A Robin wall in a cubic potential

A particle on x > 0, with ψ′(0) = −(1/4)ψ(0), has H = −d²/dx² + V with V = 2x³ (ħ²/2m = 1). Enclose its lowest energy E₀.

Bounds are rounded outwards (lower ones down, upper ones up). Gaps and percentages come from the rounded numbers as printed.

The energy is ∫(ψ′² + Vψ²) − (1/4)ψ(0)². Completing the square with any W gives ∫((ψ′ + Wψ)² + Uψ²), with U = V + W′ − W², plus a boundary term. The boundary term is (W(0) − 1/4)ψ(0)², so W(0) = 1/4 gives E₀ ≥ inf U.

For W = 1/4, U = 2x³ − 1/16, and
  U + 1/16 = 2x³ ≥ 0
so E₀ ≥ −1/16 > −0.07.

With W = 1/4 + ax, inf U is largest near a = 1.11. For W = 1/4 + x, U = 2x³ + 1 − (x² + x/2 + 1/16), and
  U − 11/16 = 2x³ − x² − x/2 + 1/4 = (x − 1/2)²(2x + 1) ≥ 0
so E₀ ≥ 11/16 > 0.68.

Upper bound. In this form of the energy a trial state needs no condition at 0. Take ψ = (1 + 3x)φ with φ = e^(−5x/2), so that ψ′/φ = 1/2 − 15x/2. Averaging over the normalized φ², ⟨xⁿ⁺¹⟩/⟨xⁿ⟩ = (n + 1)/5, so ⟨x⟩ = 1/5, ⟨x²⟩ = 2/25, ⟨x³⟩ = 6/125, ⟨x⁴⟩ = 24/625 and ⟨x⁵⟩ = 24/625. Then
  norm = ⟨9x² + 6x + 1⟩ = 18/25 + 6/5 + 1 = 73/25
  kinetic = ⟨225x²/4 − 15x/2 + 1/4⟩ = 9/2 − 3/2 + 1/4 = 13/4
  potential = ⟨18x⁵ + 12x⁴ + 2x³⟩ = 432/625 + 288/625 + 12/125 = 156/125
Also ψ(0)²/∫φ² = 5, so E₀ ≤ (13/4 + 156/125 − 5/4)/(73/25) = 406/365 < 1.12.

Take ψ = (1 + 3x + 7x²)φ with φ = e^(−7x/2), so that ψ′/φ = −49x²/2 + 7x/2 − 1/2. Averaging over the normalized φ², ⟨xⁿ⁺¹⟩/⟨xⁿ⟩ = (n + 1)/7, so ⟨x⟩ = 1/7, ⟨x²⟩ = 2/49, ⟨x³⟩ = 6/343, ⟨x⁴⟩ = 24/2401, ⟨x⁵⟩ = 120/16807, ⟨x⁶⟩ = 720/117649 and ⟨x⁷⟩ = 720/117649. Then
  norm = ⟨49x⁴ + 42x³ + 23x² + 6x + 1⟩ = 24/49 + 36/49 + 46/49 + 6/7 + 1 = 197/49
  kinetic = ⟨2401x⁴/4 − 343x³/2 + 147x²/4 − 7x/2 + 1/4⟩ = 6 − 3 + 3/2 − 1/2 + 1/4 = 17/4
  potential = ⟨98x⁷ + 84x⁶ + 46x⁵ + 12x⁴ + 2x³⟩ = 1440/2401 + 8640/16807 + 5520/16807 + 288/2401 + 12/343 = 26844/16807
Also ψ(0)²/∫φ² = 7, so E₀ ≤ (17/4 + 26844/16807 − 7/4)/(197/49) < 1.02.

So 0.68 ≤ E₀ ≤ 1.02, a gap of 33% of the height above the sum of min V and the bare contact level (1.04). Numerically (uncertified) E₀ ≈ 0.976. On the same scale the lower bounds −0.07 and 0.68 miss it by 101% and 28%, and the upper bounds 1.12 and 1.02 by 14% and 4.2%.